Bosons with three-body repulsion on the two-leg ladder at filling 1

Each site of the infinite two-leg ladder holds any number of bosons, n = b†b. A site has 2 leg bonds and 1 rung bond.
H = −Σ_leg K_ij − 2 Σ_rung K_ij + Σ u_i, with K_ij = b_i†b_j + h.c. and u = −¾n(n − 1) + (4/3)n(n − 1)(n − 2).
Bound e, the lowest energy per site at mean density ⟨n⟩ = 1.

Bounds and percentage ranges are rounded outwards (lower ends down, upper ends up). Gaps and other percentages come from the printed numbers.

Anderson's bound writes H as a sum of overlapping cluster Hamiltonians h, each at least its lowest level. A chemical potential handles the density: replacing u by v = u + 4n shifts e by 4. Each h conserves N = Σ n, so small N can be diagonalized (levels at or near the minimum are rounded down, to certified floors). For the tail of large N, h is bounded by a sum of one-site floors, since ±K_ij ≤ n_i + n_j.
A leg bond has h = −K₁₂ + ¼(v₁ + v₂). On |1, 1⟩, |2, 0⟩ (symmetrized) it is [2, −2; −2, 13/8]. For N = 0…4 the lowest levels are 0, 0, −0.1963, −0.125, 0.334. For whole n the floor is (1/3)n³ − 1.1875n² + (41/48)n ≥ n − 2.375 on each end, so h ≥ N − 4.75, which is at least 0.25 from N = 5 on.
A rung bond has 2 times the h of a leg bond.
So e ≥ −4 − 0.1963 + 1/2 × (−0.3926) ≥ −4.393.

For the star of bonds around a site, let h be 0.54u + 2n at the centre, plus the mean of 0.24u + 0.99n − K over its 2 leg neighbours, plus 0.22u + 0.99n − K for its rung neighbour. For N = 0…7 the lowest levels are 0, −0.005, −0.121, −0.201, −0.2152, −0.14, 0.047, 0.392, and none is below 0.962 from there to N = 10. For whole n the floor is 0.72n³ − 2.565n² + 1.845n ≥ 2n − 4.81 on the centre, 0.16n³ − 0.57n² + 0.405n ≥ 2n − 5.595 on each of 2 tips and (22/75)n³ − 1.045n² + (89/120)n ≥ 2n − 5.26 on one tip, so h ≥ 2N − 21.26, which is at least 0.74 from N = 11 on. The stars add up to H with u replaced by u + 3.98n, so e ≥ −3.98 − 0.2152 ≥ −4.196.

Trial states bound e from above. The best Gutzwiller product of one-site states that was found has probabilities P(0), P(1), … ≈ 0.323, 0.397, 0.240, 0.039, 0.001, <0.001, … with |⟨b⟩| = 0.98. From its unrounded amplitudes, on-site energy −0.1896 and hopping −3.8205 give e ≤ −4.010. Products of clusters of 2 sites, holding all the rung bonds, give −4.040. Matrix-product states of bond dimension 2, 4, 8 and 12 give −4.074, −4.085, −4.088 and −4.088.

In the table, a cluster's bonds first have equal weights within a class, each with its share of its ends. Then each u, n and bond gets its own weight. The chemical potential is optimized for every entry. Sectors up to the listed N are certified one by one, on symmetric states, which hold the lowest level by Perron–Frobenius. A double star is a bond and every bond that touches it. 'With all neighbours' adds every adjacent site, and all bonds among them. Gaps from the reweighted bounds to −4.088 are relative to T = 3.86, the size of the hopping energy in the matrix-product state.
clusters | sites | N ≤ | states in the largest sector | e ≥ (equal) | e ≥ (reweighted) | gap | seconds
bonds | 2, 2 | 24 | 13 | −4.393 | −4.393 | 7.9% | 0.2
stars | 4 | 10 | 161 | −4.196 | −4.196 | 2.8% | 0.2
4-rings | 4 | 10 | 76 | −4.196 | −4.196 | 2.8% | 0.05
double stars | 6, 6 | 18 | 16852 | −4.153 | −4.145 | 1.5% | 8
two 4-rings on one bond | 6 | 15 | 3936 | −4.146 | −4.142 | 1.4% | 0.5
bonds with all neighbours | 6, 6 | 15 | 7752 | −4.147 | −4.142 | 1.4% | 2

Once averaged over the lattice's symmetries, a state has the same ⟨n⟩, ⟨u⟩ and ⟨K⟩ throughout each class, and reweighting exploits that. The optimum of the equally weighted two 4-rings on one bond has these uncertified averages:
part | averages | its best share of the class's u or K
α: 4 sites of degree 2 | ⟨n⟩ = 1.00, ⟨u⟩ = −0.257 | 0.39
β: 2 sites of degree 3 | ⟨n⟩ = 1.00, ⟨u⟩ = −0.240 | 0.61
4 leg bonds α–β | ⟨K⟩ = 1.94 | 1.00
2 rung bonds α–α | ⟨K⟩ = 1.97 | 0.30
1 rung bond β–β | ⟨K⟩ = 1.94 | 0.70
After reweighting, ⟨u⟩ = −0.246 on sites, ⟨K⟩ = 1.94 on leg bonds and ⟨K⟩ = 1.96 on rung bonds. Leaving the weights of n, of u or of the bonds unoptimized gives −4.146, −4.145 or −4.146. With all weights free, also making equivalent sites agree on every P(n) up to n = 4 gives −4.141. At the reweighted optimum (−4.142) the 6-site cluster has N = 6, and P(n) ≈ 0.306, 0.420, 0.244, 0.030, <0.001, … on a site of degree 3, against 0.310, 0.414, 0.243, 0.032, 0.001, <0.001, … in the matrix-product state. Thus −4.141 ≤ e ≤ −4.088, and the Gutzwiller bound is too high by 2.0% to 3.4% of T.

With the hopping scaled by s, using reweighted two 4-rings on one bond:
s | e ≥ | Gutzwiller e ≤ | its largest |⟨b⟩|
1/4 | −1.297 | −1.246 | 0.91
1/2 | −2.217 | −2.131 | 0.96
3/4 | −3.172 | −3.061 | 0.97
5/4 | −5.119 | −4.969 | 0.98
3/2 | −6.100 | −5.936 | 0.98
2 | −8.072 | −7.884 | 0.99
As e is concave in s, the true hopping energy at s = 1 is at least (−8.072 + 4.088)/1 = −3.984 and at most (−4.088 + 2.217)/0.5 = −3.742.